The low levels of He₂H₃⁶⁺ as a trigonal bipyramid

Nuclei 1–3 (charge 1) are at height z = 0, 0.6 from the z axis, at azimuths 0°, 120° and 240°; nucleus 4 (charge 2) is at (0,0,1.2); nucleus 5 (charge 2) is at (0,0,−1.2). They are held fixed. An electron in ℝ³, at distances r₁, …, r₅ from them, has H = −½Δ − 1/r₁ − 1/r₂ − 1/r₃ − 2/r₄ − 2/r₅ in atomic units. Which levels lie below −2.31125, and in what order?

Bounds are rounded outwards (lower ones down, upper ones up). Gaps come from the printed bounds.

The point group D₃h makes the sites within {1–3} and {4,5} equivalent. Its 6 symmetry sectors are named here by a function that belongs to each, about the centroid, (s) being the invariant one and φ the azimuth; (x,y) and (xz) are 2-fold. The second level of (s) is called 2(s). One s orbital on each of the 5 sites spans 2×(s), (x,y) and (z), and the 15 p orbitals span 2×(s), 3×(x,y), 2×(z), 2×(xz) and (sin 3φ).

The table gives the distances Rᵢⱼ and, from their unrounded values, the potential of the other charges Zⱼ and ⟨H⟩ (rounded up) in each nucleus's own 1s orbital.
site | to 1 | to 2 | to 3 | to 4 | to 5 | Σ Zⱼ/Rᵢⱼ | 1s energy
1 | 0 | 1.04 | 1.04 | 1.34 | 1.34 | 4.91 | −4.43
4 | 1.34 | 1.34 | 1.34 | 0 | 2.4 | 3.07 | −5.03

By Birman–Schwinger, the levels below −(2.15)²/2 are as many as the eigenvalues above 2.15 of Σ ZᵢPᵢₙ/n, where Zᵢ is site i's charge and Pᵢₙ projects on its shell n of Sturmians (hydrogen orbitals with exponent 2.15) in the inner product of −½Δ + 2.31125. Past shell N, replacing 1/n by 0 can only lower that count, and by 1/(N+1) only raise it. The larger count is finite once 7/(N+1) < 2.15, from N = 3 on. Interval arithmetic gives these numbers of levels in each sector, and of states in all:
N | (s) | (x,y) | (z) | (xz) | others | states | time
2 | ≥1 | ≥0 | ≥1 | ≥0 | ≥0 | ≥2 | 20 ms
3 | 2–4 | 1–2 | 1–3 | 0–1 | 0 | 5–13 | 50 ms
4 | 3 | 1 | 1–2 | 0–1 | 0 | 6–9 | 50 ms
6 | 3 | 1 | 1 | 1 | 0 | 8 | 80 ms
So exactly 8 states, not counting spin, lie below −2.31125.

Moving the exponent from 2.15 until a count changes encloses each level E.
level | N=4 (0.1 s) | N=8 (0.2 s) | N=15 (3.9 s) | functions | last gap/(−E)
1(s) | [−5.98, −5.69] | [−5.889, −5.853] | [−5.8778, −5.8712] | 642 | 0.1%
2(s) | [−4.26, −2.99] | [−3.91, −3.76] | [−3.866, −3.839] | 642 | 0.7%
3(s) | [−2.71, −2.39] | [−2.630, −2.602] | [−2.6213, −2.6165] | 642 | 0.2%
1(x,y) | [−3.71, −3.49] | [−3.669, −3.658] | [−3.6659, −3.6640] | 1090 | 0.05%
1(z) | [−5.28, −4.38] | [−5.02, −4.91] | [−4.987, −4.966] | 578 | 0.4%
1(xz) | [−2.59, −2.09] | [−2.504, −2.487] | [−2.5000, −2.4987] | 970 | 0.05%
Of 12 pairs of levels in different sectors, these columns order 10, 12 and 12. N = 15 proves 1(s) < 1(z) < 2(s) < 1(x,y) < 3(s) < 1(xz).

The first excitation, to 1(z), costs between 0.884 and 0.912.

With all lengths times 2, N = 15 gives 1(s) in [−3.636, −3.580], 1(z) in [−3.591, −3.519], 2(s) in [−3.142, −3.112], 1(x,y) in [−2.5608, −2.5559], 3(s) in [−1.8344, −1.8300] and 1(xz) in [−1.9356, −1.9328]. So on the way 3(s) crosses 1(xz).